Bounds on the magnetization curve of the spin-1 Heisenberg antiferromagnet on the square-octagon lattice with centred octagons, J = (3/4, 1, 1)

Spins 1 sit on the infinite square-octagon lattice with centred octagons. Its 2D cell has five sites (A, B1 to B4), and B4(1,0) is B4 shifted by (1,0) cells. Each cell's 14 bonds form three symmetry classes:
class 1, J₁ = 3/4: B1–B2, B1–B4(1,0), B2–B3(0,1), B3–B4(1,−1) (making squares)
class 2, J₂ = 1: B1–B3, B2–B4 (making dimers)
class 3, J₃ = 1: A–B1, A–B1(−1,0), A–B2, A–B2(0,−1), A–B3, A–B3(−1,0), A–B4, A–B4(0,−1) (spokes, making a connected net)
H = Σ J Sᵢ·Sⱼ − h Σ Sᶻᵢ counts each bond once, with ħ = 1. Bound the ground-state energy per site e at every h ≥ 0, and the field h* at which all spins become polarized.

Decimal bounds and ranges are rounded outwards (lower ends down, upper ends up), the cone's coefficient of sin²θ up and its highest h down. Gaps come from the rounded bounds.

Let c₁, c₂, c₃ be the mean of ⟨S·S⟩ over each class, and m that of ⟨Sᶻ⟩, which by site letter is m = (1/5)m(A) + (4/5)m(B). Then e = (3/5)c₁ + (2/5)c₂ + (8/5)c₃ − hm. A piece with total spin T has Tᶻ ≤ T, so any rising line under its levels, plotted against T, is an operator inequality in Tᶻ. Averaged over the piece's symmetry copies, it holds for these means in any state. S₁, S₂, … are a piece's spins as listed, and a sum of spins shares its letter with its quantum number.

The bond B1–B2 has levels −2, −1, 1 at T = 0, 1, 2, so c₁ ≥ max[−2, 2m(B) − 2, 4m(B) − 3].
The bond B1–B3 likewise gives c₂ ≥ max[−2, 2m(B) − 2, 4m(B) − 3].
The bond A–B1 likewise gives c₃ ≥ max[−2, m(A) + m(B) − 2, 2m(A) + 2m(B) − 3].
(a) On the triangle {A, B1, B2}, T = S₁+S₂+S₃ gives S₁·S₂ + S₁·S₃ + S₂·S₃ = (1/2)T(T+1) − 3. Its lowest level for each T is −3, −2, 0, 3 at T = 0, 1, 2, 3, and Tᶻ averages to m(A) + 2m(B). So
  c₁ + 2c₃ ≥ max[−3, m(A) + 2m(B) − 3, 2m(A) + 4m(B) − 4, 3m(A) + 6m(B) − 6].
(b) On the braced square {A, B1, B2, B3}, K = S₃+S₄, L = S₂+K and T = S₁+L give 2S₁·L + S₂·K = T(T+1) − (1/2)L(L+1) − (1/2)K(K+1) − 3. Its lowest level for each T is −7, −7, −6, 0, 8 at T = 0, 1, 2, 3, 4, and Tᶻ averages to m(A) + 3m(B). So
  c₁ + c₂ + 6c₃ ≥ max[−7, m(A) + 3m(B) − 8, 6m(A) + 18m(B) − 18, 8m(A) + 24m(B) − 24].
(c) On the bow tie {B1, A, B2, B3, A(1,0)}, K = S₂+S₃, L = S₄+S₅, M = K+L and T = S₁+M give 2S₁·M + S₄·S₅ + S₂·S₃ = T(T+1) − M(M+1) + (1/2)L(L+1) + (1/2)K(K+1) − 6. Its lowest level for each T is −7, −8, −8, −8, 0, 10 at T = 0, 1, 2, 3, 4, 5, and Tᶻ averages to 2m(A) + 3m(B). So
  2c₁ + 2c₂ + 6c₃ ≥ max[−8, 16m(A) + 24m(B) − 32, 20m(A) + 30m(B) − 40].

Minimizing e under these, with c₁ ≤ 1, c₂ ≤ 1, c₃ ≤ 1, |m(A)| ≤ 1 and |m(B)| ≤ 1, gives a broken line:
h | optimal c₁, c₂, c₃ | optimal m(A), m(B) | e ≥
0 to 2/3 | −1, 0, −1 | −1, 1/2 | −11/5 − (1/5)h
2/3 to 7/8 | −3/5, −2/5, −1 | −4/5, 3/5 | −53/25 − (8/25)h
7/8 to 13/5 | −13/23, −13/23, −22/23 | −16/23, 14/23 | −241/115 − (8/23)h
13/5 to 3 | −3/8, −1, −7/8 | −1/8, 1/2 | −81/40 − (3/8)h
3 to 13/4 | −1/4, −1, −7/8 | 0, 1/2 | −39/20 − (2/5)h
13/4 to 4 | 1/5, 1/5, −11/10 | −3/5, 4/5 | −39/25 − (13/25)h
4 to 8 | 3/5, 3/5, −6/5 | −7/10, 9/10 | −33/25 − (29/50)h
8 to 33/4 | 3/5, 3/5, −3/10 | 1/5, 9/10 | 3/25 − (19/25)h
33/4 to 28/3 | 9/13, 9/13, −3/13 | 3/13, 12/13 | 21/65 − (51/65)h
28/3 to 32/3 | 1, 1, −1/3 | 0, 1 | 7/15 − (4/5)h
above 32/3 | 1, 1, 1 | 1, 1 | 13/5 − h
As e is concave in h, and its slope is at least −1, only the corners need proof, each by a positive combination of the inequalities. For example:
  h = 0: e = (1/5)(c₁ + 2c₃) + (2/5)(c₁ + c₂ + 3c₃) ≥ −3/5 − 8/5 = −11/5
  h = 13/4: e = (3/10)(c₂ − 4m(B)) + (9/20)(c₁ + 2c₃ − m(A) − 2m(B)) + (1/20)(c₁ + 2c₃ − 2m(A) − 4m(B)) + (1/10)(c₁ + c₂ + 6c₃ − m(A) − 3m(B)) ≥ −9/10 − 27/20 − 1/5 − 4/5 = −13/4
  h = 32/3: e = (4/15)(−m(B)) + (1/3)(c₁ − 4m(B)) + (2/15)(c₂ − 4m(B)) + (4/15)(c₁ + c₂ + 6c₃ − 8m(A) − 24m(B)) ≥ −4/15 − 1 − 2/5 − 32/5 = −121/15

Trial states give upper bounds. In the cone state the spins have azimuth 0° at A, 90° at B1, 195° at B2, 240° at B3, 255° at B4, advancing by 330° and 90° per cell along the axes, and one polar angle θ. So e ≤ −1.0528 sin²θ + (13/5) cos²θ − h cos θ, which is least at cos θ ≈ 0.1369 h, up to 1.
State 1 has each class-1 square at its lowest level with T = Tᶻ = 2, shared equally by its sites, and the other spins down: c₁ = −3/4, c₂ = 1/4, c₃ = −1/2 and m = 1/5, so e ≤ −23/20 − (1/5)h.
State 2 has each class-1 square at its lowest level with T = Tᶻ = 3, shared equally by its sites, and the other spins down: c₁ = 0, c₂ = 9/16, c₃ = −3/4 and m = 2/5, so e ≤ −39/40 − (2/5)h.
State 3 has A down and the rest up: c₁ = 1, c₂ = 1, c₃ = −1 and m = 3/5, so e ≤ −3/5 − (3/5)h.
State 4 has all spins up: c₁ = 1, c₂ = 1, c₃ = 1 and m = 1, so e ≤ 13/5 − h.

The pieces are added one at a time below. Gaps are relative to 1.150, the size of the trial energy at h = 0. The last column is what the inequalities allow once e is at most the trial energy, before that is rounded.
h | e ≥ from bonds | with (a) | with (b) | with (c) | e ≤ | gap | m over its saturated value
0 | −5.200 | −3.400 | −2.800 | −2.200 | −1.150 (state 1) | 91% | ≤ 0.61
2 | −5.200 | −3.400 | −2.867 | −2.792 | −1.800 (state 3) | 86% | ≤ 0.70
4 | −5.400 | −3.800 | −3.640 | −3.640 | −3.000 (state 3) | 56% | 0.20 to 0.74
6 | −6.000 | −5.000 | −4.800 | −4.800 | −4.200 (state 3) | 52% | 0.35 to 0.83
8 | −7.000 | −6.200 | −5.960 | −5.960 | −5.400 (state 4) | 49% | 0.45 to 1.00
10 | −8.600 | −7.800 | −7.534 | −7.534 | −7.400 (state 4) | 12% | 0.72 to 1.00

Above h = 32/3 the lower bound equals the polarized state's energy, so h* ≤ 32/3. The cone is lower than that state up to h = 7.305. Small tilts εu, with u = 4, −1, −1, −1, −1 on A, B1, B2, B3, B4, do better. As Σ(uᵢ − uⱼ)² is 0, 0 and 200 by class, they change a cell's energy by ε²/2 times hΣSᵢuᵢ² − ΣJSᵢSⱼ(uᵢ − uⱼ)² = 20h − 200, which is negative for h < 10. So 10.000 ≤ h* ≤ 10.667.